The order of the low levels of LiHe₂H⁶⁺ (T shape, R = 1.25 bohr)

Two electrons move in the continuum around fixed nuclei: He(1), He(2) and H are each a distance R from Li, with He(1) and He(2) opposite and H at right angles to them, where R = 1.25. In atomic units Ĥ = h₁ + h₂ + 1/r₁₂, with h = −∇²/2 − 3/r_Li − 2/r_He(1) − 2/r_He(2) − 1/r_H. Energies omit the nuclear repulsion, 3/1.25 + 2·6/1.25 + 2·2/1.7678 + 4/2.5 ≈ 15.863. The point group is C2v, with Li at (0, 0, −0.16), He(1) at (0, 1.25, −0.16), He(2) at (0, −1.25, −0.16) and H at (0, 0, 1.09). Levels are numbered 1¹A₁, 2¹A₁, … in each sector. How much of their order can be proved?

Bounds are rounded outwards (lower ones down, upper ones up). Gaps come from the printed numbers.

The states of h below −1.43 are counted by the eigenvalues above 1 of its Birman–Schwinger kernel. Expanding that in 2024 Sturmians, with a bound on the rest, shows that eigenvalue number 32 is at most 0.988, so there are only 31: 13×a₁ + 8×b₂ + 7×b₁ + 3×a₂. Gaussian orbitals |i⟩ approximate those, and 2×a₁ + 2×b₂ + a₂ + b₁ more allow for correlation. Bounds on their residuals prove h ≥ Σ eᵢ|i⟩⟨i| − 1.43(1 − P), where P projects on all 37. These are the main ones used below, with their radius about the centre of charge, their mean inverse distance from each kind of centre (which shows where they sit) and their e:

orbital | √⟨r²⟩ | ⟨1/r_Li⟩ | ⟨1/r_He(1)⟩ | ⟨1/r_H⟩ | e
1a₁ | 0.603 | 2.96 | 0.82 | 0.81 | −8.546
1b₂ | 1.27 | 0.94 | 1.29 | 0.62 | −5.827
2a₁ | 1.38 | 1.13 | 1.30 | 0.61 | −5.227
3a₁ | 1.22 | 0.99 | 0.68 | 1.35 | −4.689
1b₁ | 1.3 | 1.02 | 0.67 | 0.69 | −4.257
4a₁ | 1.6 | 0.88 | 0.65 | 0.67 | −3.508
2b₂ | 1.7 | 0.68 | 0.68 | 0.70 | −3.175
1a₂ | 1.8 | 0.67 | 0.66 | 0.53 | −3.055
3b₂ | 2.0 | 0.80 | 0.73 | 0.53 | −2.897

Without repulsion a configuration has its bare energy, the sum of its e. A state with an electron outside P is only known to lie above −8.546 − 1.43 = −9.976, a ceiling on every bound from these orbitals. Bazley's projection restores part of the repulsion: by Cauchy–Schwarz, 1/r₁₂ is at least the operator that is (Q r₁₂ Q)⁻¹ on a set Q of configurations and 0 elsewhere, so that replacement lowers every level. Here Q holds all 1369 products, and the true Ĥ in the same space gives upper bounds (50 s). Each gap is relative to the level's distance below the one-electron ion at −8.537.

level | leading configuration (uncertified) | its bare energy | lower | upper | gap
1¹A₁ | (1a₁)² 96% | −8.546 − 8.546 = −17.092 | −15.546 | −15.381 | 2.4%
1³B₂ | 1a₁ 1b₂ 99% | −8.546 − 5.827 = −14.373 | −13.594 | −13.560 | 0.68%
1¹B₂ | 1a₁ 1b₂ 98% | −8.546 − 5.827 = −14.373 | −13.459 | −13.392 | 1.4%
1³A₁ | 1a₁ 2a₁ over 99% | −8.546 − 5.227 = −13.773 | −13.031 | −12.985 | 1.0%
2¹A₁ | 1a₁ 2a₁ 92% | −8.546 − 5.227 = −13.773 | −12.863 | −12.742 | 2.9%
2³A₁ | 1a₁ 3a₁ 98% | −8.546 − 4.689 = −13.235 | −12.444 | −12.398 | 1.2%
3¹A₁ | 1a₁ 3a₁ 95% | −8.546 − 4.689 = −13.235 | −12.339 | −12.246 | 2.5%
1³B₁ | 1a₁ 1b₁ 98% | −8.546 − 4.257 = −12.803 | −11.989 | −11.958 | 0.91%
1¹B₁ | 1a₁ 1b₁ 96% | −8.546 − 4.257 = −12.803 | −11.879 | −11.820 | 1.8%
3³A₁ | 1a₁ 4a₁ 98% | −8.546 − 3.508 = −12.054 | −11.375 | −11.339 | 1.3%
4¹A₁ | 1a₁ 4a₁ 93% | −8.546 − 3.508 = −12.054 | −11.320 | −11.260 | 2.2%
2³B₂ | 1a₁ 2b₂ 97% | −8.546 − 3.175 = −11.721 | −11.100 | −11.070 | 1.2%
2¹B₂ | 1a₁ 2b₂ 96% | −8.546 − 3.175 = −11.721 | −11.093 | −11.061 | 1.3%
1³A₂ | 1a₁ 1a₂ 98% | −8.546 − 3.055 = −11.601 | −10.991 | −10.963 | 1.2%
1¹A₂ | 1a₁ 1a₂ 97% | −8.546 − 3.055 = −11.601 | −10.985 | −10.953 | 1.3%
5¹A₁ | (1b₂)² 84% | −5.827 − 5.827 = −11.654 | −10.888 | −10.826 | 2.7%
3³B₂ | 1a₁ 3b₂ 89% | −8.546 − 2.897 = −11.443 | −10.846 | −10.809 | 1.6%

The same calculation puts every other level at −10.794 or above, so exactly 9·1 + 8·3 = 33 states lie lower, counting each level's spin and spatial degeneracy. The proved order is 1¹A₁ < 1³B₂ < 1¹B₂ < 1³A₁ < 2¹A₁ < 2³A₁ < 3¹A₁ < 1³B₁ < 1¹B₁ < 3³A₁ < 4¹A₁ < {2³B₂, 2¹B₂} < {1³A₂, 1¹A₂} < {5¹A₁, 3³B₂}, with overlapping enclosures in braces. Repulsion puts 1¹A₂ below 5¹A₁, although 1a₁ 1a₂ starts 0.053 above (1b₂)².

Separate Temple–Lehmann bounds with correlated Gaussians narrow 1¹A₁ to [−15.3941693, −15.3941407], 1³B₂ to [−13.5624254, −13.5623740] and 1¹B₂ to [−13.3997595, −13.3996978].

Where one configuration makes up at least half of both a triplet and a singlet of the same symmetry, the best of these enclosures test Hund's rule. The means are those of the pure configuration in each spin:

configuration | levels | ⟨r₁₂⟩ | ⟨1/r₁₂⟩ | singlet − triplet | lower level
1a₁ 1b₂ | 1³B₂, 1¹B₂ | 1.40, 1.21 | 0.820, 1.02 | [0.1626145, 0.1627276] | triplet
1a₁ 2a₁ | 1³A₁, 2¹A₁ | 1.43, 1.37 | 0.784, 1.04 | [0.122, 0.289] | triplet
1a₁ 3a₁ | 2³A₁, 3¹A₁ | 1.36, 1.24 | 0.850, 1.03 | [0.059, 0.198] | triplet
1a₁ 1b₁ | 1³B₁, 1¹B₁ | 1.35, 1.22 | 0.871, 1.06 | [0.079, 0.169] | triplet
1a₁ 4a₁ | 3³A₁, 4¹A₁ | 1.59, 1.56 | 0.730, 0.842 | [0.019, 0.115] | triplet
1a₁ 2b₂ | 2³B₂, 2¹B₂ | 1.73, 1.72 | 0.665, 0.691 | [−0.023, 0.039] | undecided
1a₁ 1a₂ | 1³A₂, 1¹A₂ | 1.76, 1.75 | 0.653, 0.676 | [−0.022, 0.038] | undecided